Closing an energy window from both sides: three lone pairs and one unpaired electron of nitrogen dioxide with its O1–N and N–O3 bonds stretched to 2.45 Å

Nitrogen dioxide (NO₂, SMILES O=N[O], with its heavy atoms numbered from the left), with its O1–N and N–O3 bonds stretched from 1.18 to 2.45 Å. It lies in the yz plane. We keep 7 electrons in 7 localized ROHF/6-31G* orbitals of the doublet, and freeze the other 16. Filled in the mean field: 1 = s(O1), 2 = p(O1), 3 = px(O1). Half filled: 4 = pz(N). Empty: 5 = outer px(O1), 6 = outer p(O1), 7 = outer s(O1). Outer orbitals lie beyond the valence shells.

H = Σ h_pq E_pq + ½ Σ (pq|rs)(E_pq E_rs − δ_qr E_ps), where E_pq = a_p†a_q + b_p†b_q, and a and b annihilate up and down electrons. Our bounds are for this finite model, defined by these rounded integrals, with h_pq = h_qp, (pq|rs) = (qp|rs) = (rs|pq) and all others zero. Repulsion integrals under 6 were replaced by their mean field. All energies are in millihartree.
h11 = −5003, h22 = −4346, h33 = −4343, h44 = −1874, h55 = −2606, h66 = −2605, h77 = −2462, h14 = 33, h17 = 782, h24 = 79, h26 = 947, h35 = 948, h46 = −70, h47 = −49, h67 = −4
(11|11) = 796, (11|22) = 768, (11|33) = 768, (11|44) = 213, (11|55) = 623, (11|66) = 623, (11|77) = 623, (22|22) = 799, (22|33) = 719, (22|44) = 211, (22|55) = 594, (22|66) = 648, (22|77) = 608, (33|33) = 798, (33|44) = 210, (33|55) = 648, (33|66) = 594, (33|77) = 608, (44|44) = 714, (44|55) = 206, (44|66) = 207, (44|77) = 215, (55|55) = 569, (55|66) = 517, (55|77) = 526, (66|66) = 569, (66|77) = 526, (77|77) = 528
(12|12) = 157, (13|13) = 157, (15|15) = 41, (16|16) = 41, (17|17) = 102, (23|23) = 40, (25|25) = 17, (26|26) = 154, (27|27) = 45, (35|35) = 154, (36|36) = 17, (37|37) = 45, (56|56) = 26, (57|57) = 92, (67|67) = 92
(11|14) = −7, (11|17) = −176, (11|24) = −19, (11|26) = −206, (11|35) = −206, (11|46) = 13, (11|47) = 8, (22|14) = −7, (22|17) = −168, (22|24) = −20, (22|26) = −214, (22|35) = −190, (22|46) = 14, (22|47) = 8, (33|14) = −7, (33|17) = −168, (33|24) = −17, (33|26) = −190, (33|35) = −214, (33|46) = 12, (33|47) = 8, (44|24) = 12, (44|46) = −14, (44|47) = −10, (44|67) = 6, (55|17) = −118, (55|24) = −13, (55|26) = −138, (55|35) = −147, (55|46) = 10, (55|47) = 6, (66|17) = −118, (66|24) = −14, (66|26) = −147, (66|35) = −138, (66|46) = 11, (66|47) = 6, (77|17) = −103, (77|24) = −13, (77|26) = −124, (77|35) = −124, (77|46) = 9, (77|47) = 6
(12|16) = −47, (12|27) = −34, (12|67) = 107, (13|15) = −47, (13|37) = −33, (13|57) = 107, (15|37) = 42, (15|57) = −20, (16|27) = 42, (16|67) = −20, (17|24) = 6, (17|26) = 115, (17|35) = 115, (23|25) = −12, (23|36) = −12, (23|56) = 27, (24|26) = 8, (24|35) = 7, (25|36) = 17, (26|35) = 121, (26|46) = −6, (27|67) = −8, (37|57) = −8

We want a narrow window on the energy E of the lowest doublet. Is the lower bound or the trial state more at fault? The variational 2-RDM (two-electron reduced density matrix) lower bound, or bootstrap, is a semidefinite program. Its unknowns are the one- and two-body moments (expectation values), and it minimizes ⟨H⟩ under conditions that the true state meets. The moments that it finds, the minimizer, need not be those of any state. They can be taken real, and averaged over spin rotations and the changes of orbitals' signs that leave H unchanged. For an open shell, averaging over rotations makes the program smaller but the bound weaker. We start with the sum rules ⟨N⟩ = 7, ⟨E_pq N⟩ = 7⟨E_pq⟩ and ⟨S²⟩ = ¾, and with ⟨O†O⟩ ≥ 0 for every O that removes two electrons (the P condition), adds two (Q) or moves one (G). At each step we try further conditions, going on to larger ones, up to a limit, if none gains much. We shortlist them by their results, and from that list keep the cheapest that gains at least two thirds as much as the best. We then try some larger trial states, and take the smallest that would gain more than that condition did. As if full CI were out of reach, we allow at most 666 coefficients.

For orbital 1, say, α1 = a1†a1, β1 = b1†b1, α1′ = 1 − α1, n1 = E11, m1 = 2 − n1, q1 = n1 − 1, S1 is its spin, and s1 and d1 project on single and double occupation. A configuration lists the number of electrons in each orbital. The upper bound comes from a cheap configuration-interaction (CI) trial state, here CI in the configurations 2221000, 2111110, 1211101, 1121011, 2201200, 2021020 and 0221002, at −17341.501. Its main configurations, with their weights rounded down, are 2221000 98.2%, 2111110 0.48%, 2201200 0.30%, 2021020 0.30%, 1211101 0.26%, 1121011 0.26%. We start from the minimizer's likeliest configuration, and add others, now and later, in order of their gains in perturbation theory. Numbers are computed in floating point unless they are called proved. Proved bounds are rounded outwards. Unproved energies and gains can be off by 1 in their last digit, as we round them so that they add up. Working uses the printed numbers, an expectation value given without working uses the unrounded moments, and a 0 may be a small number rounded.

Step 1. P, Q and G give −17349.110, which leaves a gap of 7.609. We show a few of the moments, rounded, in units of 10⁻⁴. We mostly pick ones that differ a lot from the trial state's, or that a test below depends on.
moment | meaning | trial state | minimizer
q4 | excess electrons in pz(N) | 0 | 28
m1q4 | holes in s(O1) times excess electrons in pz(N) | 0 | −38
q4n6 | excess electrons in pz(N) times electrons in outer p(O1) | 0 | −56
S3·S4 | spin correlation of px(O1) and pz(N) | 0 | 33
S4·S6 | spin correlation of pz(N) and outer p(O1) | 0 | −57
E71E53 | electrons from s(O1) to outer s(O1) and from px(O1) to outer px(O1) | −895 | −1019
E71E62 | electrons from s(O1) to outer s(O1) and from p(O1) to outer p(O1) | −895 | −1025
Against the trial state, the minimizer changes the terms of H that move no electrons by +10.47. Among the others, it saves most on moving two electrons from s(O1) and p(O1) to outer p(O1) and outer s(O1) (−3.93), then two electrons from s(O1) and px(O1) to outer px(O1) and outer s(O1) (−3.75), then two electrons from p(O1) and px(O1) to outer px(O1) and outer p(O1) (−2.44).

Erdahl's T1 condition is ⟨O†O + OO†⟩ ≥ 0 for any sum O of products of three annihilators. The three-body terms cancel. T2 is like T1, but for products of a creator followed by two annihilators. The negative eigenvalues of the whole T1 matrix, over spin orbitals, add up to −992 in those units, with most weight on products of the orbitals 345 (7%), 246 (7%), 237 (7%) and 446 (6%). Those of T2 add up to −2983, led by 6†46 (3%), 5†26 (3%), 6†35 (3%) and 6†26 (2%).

To find the numbered tests, we scan thousands of simple inequalities at the minimizer, and pick a few that it breaks, favouring short ones with a large estimated gain.

(1) An orbital that is empty or doubly occupied acts as a spin ½ (Anderson's pseudospin), which adding a pair flips. W = ¼[(n1 − 1)(n4 − 1) + (E14² + E41²)] is a product of the pseudospins of s(O1) and pz(N). It is ¼ or −¾ if neither is singly occupied, and otherwise 0. So W ≤ ¼(1 − s4).
⟨¼(1 − s4) − W⟩ = ⟨¼ − ¼ q4 − ¼ s4 + ¼ m1q4 − ½ E41²⟩ = 2500 − ¼(28) − ¼(9972) + ¼(−38) − ½(1) = −10, which is impossible. The trial state gives 0.

(2) X = α4 + β4 + α6 − 1 takes integer values, so X(X − 1) ≥ 0.
⟨½X(X − 1)⟩ = ⟨1 − α4 − β4 − α6 + α4β4 + α4α6 + β4α6⟩ = 10000 − 5014 − 5014 − 80 + 28 + 7 + 45 = −28, which is impossible. The trial state gives 0.

Three sets in braces give the orbitals for each of O's three factors. Doublet or quartet limits O to that spin. We can ask that a few orbitals have a positive reduced density matrix, with only the electron numbers and spins that the other orbitals can complete. Its higher moments are new unknowns, shared with any other condition on those orbitals.
A condition's cost is its number of Lagrange multipliers: one for an equation or inequality, and r(r + 1)/2 for each spin block with r rows, which makes 3724 for P, Q and G. Its least eigenvalue is that of its matrix at the current minimizer, in the moments' units, with a row for each distinct product of operators. Its gain is the rise in the bound when we add it and solve again. A density matrix has a row for each allowed state. Higher moments are chosen to make the least eigenvalue as large as possible, even where kept conditions share them.
To search for good orbitals for a type of condition, we estimate the gains of many choices, solve with up to three of the most promising, and list the best. Other candidates may just take the orbitals of a numbered test. In all we solve with 13 conditions, and list 7.
condition | cost | least eigenvalue | gain
T1 on {4}{4}{5,6} | 3 | −28 | 0.450
density matrix of {4,6} | 15 | −6.9 | 0.328
density matrix of {1,4} | 15 | −5.2 | 0.305
(1) for every choice of orbitals | 42 | – | 0.426
density matrix of {1,2,4} | 105 | −1.5 | 0.471
doublet T2 on {1,2,3,5}†{4}{2,4,6} | 210 | −28 | 0.601
density matrices of {1,2,4}, {1,3,4} and {2,3,4} | 315 | −1.5 | 0.588
We keep T1 on {4}{4}{5,6}, and the gap falls to 7.159.

We can also lower the upper bound. The trial state has 19 coefficients, one for each spin-adapted configuration, and we try some with more.
trial state | coefficients | fall in energy
the same CI with 2201002 and 2021002 added | 21 | 1.545
CISDT (up to three electrons moved from 2221000) | 465 | 3.249
multireference CISD (up to two electrons moved from 2221000 or 2111110) | 489 | 4.017
multireference CISD (up to two electrons moved from 2221000, 2111110 or 2201200) | 520 | 4.106
We move to the same CI with 2201002 and 2021002 added, at −17343.046, and the gap falls to 5.614.

Step 2. The unit is now 10⁻⁵.
moment | meaning | trial state | minimizer
q4 | excess electrons in pz(N) | 0 | 146
m1q4 | holes in s(O1) times excess electrons in pz(N) | 0 | −193
S4·S5 | spin correlation of pz(N) and outer px(O1) | 0 | 352
S4·S6 | spin correlation of pz(N) and outer p(O1) | 0 | −684
E61E72 | electrons from s(O1) to outer p(O1) and from p(O1) to outer s(O1) | 91 | −1168

The negative eigenvalues of T1 add up to −8207, led by 246 (12%), 345 (10%), 247 (5%) and 346 (5%). Those of T2 add up to −27717, led by 6†46 (4%), 4†26 (3%), 6†47 (3%) and 4†35 (3%).

(3) X = α1′ + α4 + β4 − 1 takes integer values, so X(X − 1) ≥ 0.
⟨½X(X − 1)⟩ = ⟨1 − α1′ − α4 − β4 + α1′α4 + α1′β4 + α4β4⟩ = 100000 − 423 − 50073 − 50073 + 171 + 155 + 148 = −95, which is impossible. The trial state gives 0.

(4) While pz(N) holds one electron, the other orbitals have spin 0 or 1, to make ½ in all. Then S4·S = ½(S² + S4² − (S − S4)²) is ¾ or −¼. So S4·S ≤ ¾ s4.
⟨S4·S⟩ = ⟨¾ s4 + S1·S4 + S2·S4 + S3·S4 + S4·S5 + S4·S6 + S4·S7⟩ = ¾(99849) + (−24) + 147 + 312 + 352 + (−684) + (−57) ≈ 74933
⟨¾ s4 − S4·S⟩ = ¾(99849) − 74933 ≈ −46, which is impossible. The trial state gives 0.

Braces limit O to some orbitals.
We solve with 23 conditions, and list 9. From a long list like this one we also drop some at random, but never the best of all.
condition | cost | least eigenvalue | gain
(4) alone | 1 | – | 0.073
(3) for every choice of orbitals | 42 | – | 0.088
doublet T2 on {1,2,3,5}†{4}{2,4,6} | 210 | −331 | 0.166
doublet T2 on {1,3,5}†{3,4}{4,5} | 231 | −374 | 0.133
T1 on {1,4}{5,7}{2,3,4} | 308 | −410 | 0.208
density matrices of {1,2,4}, {1,3,4}, {1,4,6} and {3,4,5} | 420 | −38 | 0.197
T1 on {1,2,3,5,7} | 875 | −85 | 0.599
T2 on {2,3,5,6}†{1,7}{2,3,5} | 1476 | −90 | 0.498
T1 on {1,3,4}{3,4,6}{2,3,5,7} | 1609 | −415 | 0.517
We keep T1 on {1,2,3,5,7}, and the gap falls to 5.015.

trial state | coefficients | fall in energy
the same CI with 0221200, 0221020, 1101211 and 1011121 added | 33 | 1.410
CI with a fixed number of electrons in each group of orbitals (2 in {1,7}, 2 in {2,6}, 2 in {3,5}, 1 in {4}) | 76 | −0.068
CISD (up to two electrons moved from 2221000) | 169 | 1.408
multireference CISD (up to two electrons moved from 2221000 or 2111110) | 489 | 2.472
We move to the same CI with 0221200, 0221020, 1101211 and 1011121 added, at −17344.456, and the gap falls to 3.605.

Step 3.
moment | meaning | trial state | minimizer
d6 | outer p(O1) doubly occupied | 311 | 431
q4n7 | excess electrons in pz(N) times electrons in outer s(O1) | 0 | −242
S4·S5 | spin correlation of pz(N) and outer px(O1) | 0 | 319
S4·S6 | spin correlation of pz(N) and outer p(O1) | 0 | −652
E62E53 | electrons from p(O1) to outer p(O1) and from px(O1) to outer px(O1) | −13740 | −14715
Against the trial state, the minimizer changes the terms of H that move no electrons by +6.38. Among the others, it saves most on moving two electrons from p(O1) and px(O1) to outer px(O1) and outer p(O1) (−2.13), then two electrons from s(O1) and px(O1) to outer px(O1) and outer s(O1) (−2.10), then two electrons from s(O1) and p(O1) to outer p(O1) and outer s(O1) (−1.66).

The negative eigenvalues of T1 add up to −6991, led by 345 (9%), 246 (9%), 156 (7%) and 247 (6%). Those of T2 add up to −24568, led by 6†46 (4%), 6†47 (3%), 4†26 (3%) and 4†16 (2%).

(5) W = 2 S2·S6 + S4·S6 vanishes unless outer p(O1) has an unpaired electron. If only orbital 2 has one too, W ≥ −3/2, and if only 4 has, W ≥ −¾. If both have, W is ¾ in the quartet and −¾ ± ½√3 in the doublets. So, rounding down, W ≥ −(13/8) s6.
⟨(13/8) s6 + 2 S2·S6 + S4·S6⟩ = (13/8)(695) + 2(−553) + (−652) ≈ −629, which is impossible. The trial state gives 295.

(6) This tests a diagonal element of T1 on pz(N) and outer s(O1), with u = a4b4a7, writing (u,v) for ⟨u†v + vu†⟩.
(u,u) = ⟨α4β4α7 + α4′β4′α7′⟩ = ⟨1 − α4 − β4 − α7 + α4β4 + α4α7 + β4α7⟩ = 100000 − 50087 − 50087 − 445 + 174 + 135 + 189 = −121, which is impossible. The trial state gives 0.

We solve with 15 conditions, and list 8.
condition | cost | least eigenvalue | gain
density matrix of {4,7} | 15 | −30 | 0.152
density matrix of {2,4,6} | 105 | −17 | 0.063
(5) for every choice of orbitals | 210 | – | 0.029
quartet T1 on {1,2,3,5,6,7} | 210 | −59 | 0.334
T1 on {4,6}{1,3,4}{4,5,7} | 513 | −316 | 0.292
density matrix of {1,2,6,7} | 943 | −2.7 | 0.738
doublet T2 on {1,2,3,6}†{1,4}{3,4,5} | 990 | −269 | 0.144
T1 on {1,3,4}{3,4,6}{2,3,5,7} | 1609 | −325 | 0.482
We keep the density matrix of {1,2,6,7}, and the gap falls to 2.867.

trial state | coefficients | fall in energy
the same CI with 2001220 and 2121010 added | 36 | 0.338
the same CI with 2001220, 2121010, 0111112 and 2211100 added | 43 | 0.541
the same CI with 2001220, 2121010, 0111112, 2211100, 1111111, 1221001, 2021200 and 2201020 added | 61 | 0.814
multireference CISD (up to two electrons moved from 2221000 or 2111110) | 489 | 1.062
We move to the same CI with 2001220, 2121010, 0111112, 2211100, 1111111, 1221001, 2021200 and 2201020 added, at −17345.270, and the gap falls to 2.053.

Step 4. The unit is now 10⁻⁴.
moment | meaning | trial state | minimizer
q4 | excess electrons in pz(N) | 0 | 10
q4n7 | excess electrons in pz(N) times electrons in outer s(O1) | 0 | −14
S4·S5 | spin correlation of pz(N) and outer px(O1) | 0 | 33
S4·S6 | spin correlation of pz(N) and outer p(O1) | 0 | −50
E51E73 | electrons from s(O1) to outer px(O1) and from px(O1) to outer s(O1) | 23 | −45

The negative eigenvalues of T1 add up to −535, led by 345 (14%), 246 (10%), 147 (8%) and 346 (7%). Those of T2 add up to −1756, led by 4†35 (4%), 6†46 (4%), 4†26 (4%) and 6†47 (3%).

(7) This tests the amplitude for moving two electrons from px(O1) and outer px(O1) to pz(N) and outer s(O1) with the T1 operators u = a4b4a7 and v = b3a4a5.
(u,u) = ⟨α4β4α7 + α4′β4′α7′⟩ = ⟨1 − α4 − β4 − α7 + α4β4 + α4α7 + β4α7⟩ = 10000 − 5005 − 5005 − 44 + 10 + 12 + 25 = −7, which is already impossible
(v,v) = ⟨β3α4α5 + β3′α4′α5′⟩ = ⟨β3′ − β3′α4 − β3′α5 + α4α5⟩ = 84 − 53 − 38 + 50 = 43
(u,v) = ⟨−a7†b4†b3a5⟩ = −2
For O = 14u + v, (O,O) = 196(−7) + 43 + 28(−2) = −1385, which is impossible. The trial state gives 40.

We solve with 10 conditions, and list 7.
condition | cost | least eigenvalue | gain
(7) with any coefficients | 3 | −6.6 | 0.066
T1 on {3,4,5,7} | 220 | −37 | 0.098
density matrix of {1,3,5,7} | 943 | −0.14 | 0.412
doublet T2 on {1,2,3,4,5,6,7}†{3,4}{4,5} | 1225 | −36 | 0.091
T1 on {1,3,4}{3,4,6}{2,3,5,7} | 1609 | −37 | 0.281
density matrices of {1,3,5,7} and {2,3,5,6} | 1886 | −0.14 | 0.480
T2 on {1,3,5,7} | 2380 | −5.6 | 0.168
We keep the density matrix of {1,3,5,7}, and the gap falls to 1.641.

trial state | coefficients | fall in energy
the same CI with 0201202 and 0021022 added | 63 | 0.123
the same CI with 0201202, 0021022, 2112100 and 2101210 added | 67 | 0.210
CI with at most one singly occupied orbital | 140 | −36.715
multireference CISD (up to two electrons moved from 2221000 or 2111110) | 489 | 0.248
The condition gained more, so the trial state stays.

Step 5.
moment | meaning | trial state | minimizer
d5 | outer px(O1) doubly occupied | 32 | 36
S4·S5 | spin correlation of pz(N) and outer px(O1) | 0 | 35
S4·S6 | spin correlation of pz(N) and outer p(O1) | 0 | −62
E51E73 | electrons from s(O1) to outer px(O1) and from px(O1) to outer s(O1) | 23 | −13
E61E72 | electrons from s(O1) to outer p(O1) and from p(O1) to outer s(O1) | 23 | −15
Against the trial state, the minimizer changes the terms of H that move no electrons by +3.53. Among the others, it saves most on moving two electrons from s(O1) and p(O1) to outer p(O1) and outer s(O1) (−1.06), then two electrons from s(O1) and px(O1) to outer px(O1) and outer s(O1) (−0.92), then a pair from p(O1) to outer p(O1) (−0.70).

The negative eigenvalues of T1 add up to −445, led by 246 (16%), 345 (15%), 146 (8%) and 147 (7%). Those of T2 add up to −1421, led by 6†46 (5%), 4†26 (4%), 4†35 (4%) and 7†46 (3%).

(8) The spin of pz(N) can couple to outer px(O1) only while that holds one electron, and S4·S5 is −¾ in a singlet and ¼ in a triplet. So S4·S5 ≤ ¼ s5.
⟨¼ s5 − S4·S5⟩ = ¼(85) − 35 = −13.75, which is impossible. The trial state gives 20.6. Mixing in 13.75/34.35 ≈ 40% of the trial state would repair it, so alone it can close at most that much of the gap.

We solve with 9 conditions, and list 7.
condition | cost | least eigenvalue | gain
(8) alone | 1 | – | 0.004
density matrix of {4,5} | 15 | −6.7 | 0.004
density matrices of {1,2,4}, {2,4,6}, {3,4,5} and {4,6,7} | 420 | −3.1 | 0.100
quartet T1 | 630 | −24 | 0.208
density matrix of {2,4,6,7} | 943 | −0.56 | 0.135
density matrices of {1,3,5,7} and {2,3,5,6} | 1886 | −0.07 | 0.068
T1 on {2,3,4}{1,2,3,4,5}{3,4,5,6,7} | 3332 | −35 | 0.277
The last addition has cut the gain of the density matrices of {1,3,5,7} and {2,3,5,6} from 0.480 to 0.068. We keep quartet T1, and the gap falls to 1.433.

trial state | coefficients | fall in energy
the same CI with 0201202 and 0021022 added | 63 | 0.123
the same CI with 0201202, 0021022, 2112100 and 2101210 added | 67 | 0.210
the same CI with 0201202, 0021022, 2112100, 2101210, 2011120, 2022010, 1122001 and 1201201 added | 74 | 0.319
multireference CISD (up to two electrons moved from 2221000, 2111110 or 2201200) | 520 | 0.337
We move to the same CI with 0201202, 0021022, 2112100 and 2101210 added, at −17345.480, and the gap falls to 1.223.

Step 6. The unit is now 10⁻⁵.
moment | meaning | trial state | minimizer
q4 | excess electrons in pz(N) | 2 | 65
S4·S5 | spin correlation of pz(N) and outer px(O1) | 0 | 194
S4·S6 | spin correlation of pz(N) and outer p(O1) | 0 | −198
E53q4 | an electron from px(O1) to outer px(O1), times excess electrons in pz(N) | 0 | −24
E61E72 | electrons from s(O1) to outer p(O1) and from p(O1) to outer s(O1) | 226 | −323

The negative eigenvalues of T1 add up to −1491, led by 246 (13%), 247 (7%), 147 (7%) and 345 (7%). Those of T2 add up to −6679, led by 4†26 (4%), 2†24 (3%), 4†17 (2%) and 6†46 (2%).

(9) This tests the amplitude for moving an electron from px(O1) to outer px(O1) with the T1 operators u = a4b4a5 and v = a3a4b4.
(u,u) = ⟨α4β4α5 + α4′β4′α5′⟩ = ⟨1 − α4 − β4 − α5 + α4β4 + α4α5 + β4α5⟩ = 0
(v,v) = ⟨α3α4β4 + α3′α4′β4′⟩ = ⟨α3′ − α3′α4 − α3′β4 + α4β4⟩ = 56
(u,v) = ⟨−a5†a3 + a5†a3α4 + a5†a3β4⟩ = −12
For O = 5u + v, (O,O) = 25(0) + 56 + 10(−12) = −64, which is impossible. The trial state gives 31.

We solve with 9 conditions, and list 6.
condition | cost | least eigenvalue | gain
(9) with any coefficients | 3 | −2.4 | 0.003
T1 on {3,4,5} | 37 | −10 | 0.003
density matrices of {1,2,4}, {1,4,7}, {2,4,6} and {4,6,7} | 420 | −16 | 0.078
T2 on {2,4,6} | 423 | −59 | 0.006
density matrix of {2,3,5,6} | 943 | −0.66 | 0.102
T1 on {2,3,4}{1,2,3,4,5}{3,4,5,6,7} | 3332 | −156 | 0.175
We keep T1 on {2,3,4}{1,2,3,4,5}{3,4,5,6,7}, and the gap falls to 1.048.

trial state | coefficients | fall in energy
the same CI with 2011120 and 2022010 added | 70 | 0.069
multireference CISD (up to two electrons moved from 2221000 or 2111110) | 489 | 0.038
multireference CISD (up to two electrons moved from 2221000, 2111110 or 2201200) | 520 | 0.127
CI with at most three singly occupied orbitals | 560 | −36.762
The condition gained more, so the trial state stays.

We stop here, at our limit of six steps.

T2′ extends T2 by letting each of its two squares add its own single annihilators, on any of the same orbitals, to O.
These six additions cost 6726. Leaving out each addition in turn would lose 0.000, 0.001, 0.373, 0.272, 0.106 and 0.175. So T1 on {4}{4}{5,6} could now be dropped. For comparison, with the last trial state, P, Q and G would leave 1.107 with all of T1 at a cost of 6958, or 0.355 with all of T2′ at a cost of 74781.

For the member of the multiplet with Sz = S, which S₊ annihilates, instead of the average over rotations, P, Q and G alone would cost 10675 and leave an energy gap of 2.793.

For the conditions that we kept, the Lagrange multipliers write H as a constant plus terms with nonnegative expectation values (a sum-of-squares certificate, too long to print). Rounding them and the trial state, checking in exact arithmetic and rounding the result outwards proves −17346.529 ≤ E ≤ −17345.480.
Evaluating the certificate in the trial state shows where the remaining gap is, rounded so as to add up: 0.031 in P, 0.073 in Q, 0.596 in G, 0.009 in T1 on {1,2,3,5,7}, 0.038 in the density matrix of {1,2,6,7}, 0.087 in the density matrix of {1,3,5,7}, 0.083 in quartet T1 and 0.131 in T1 on {2,3,4}{1,2,3,4,5}{3,4,5,6,7}. The other condition has under 0.001. Full CI, which is affordable here, gives −17345.733, so 0.253 of the gap is the trial state's own error.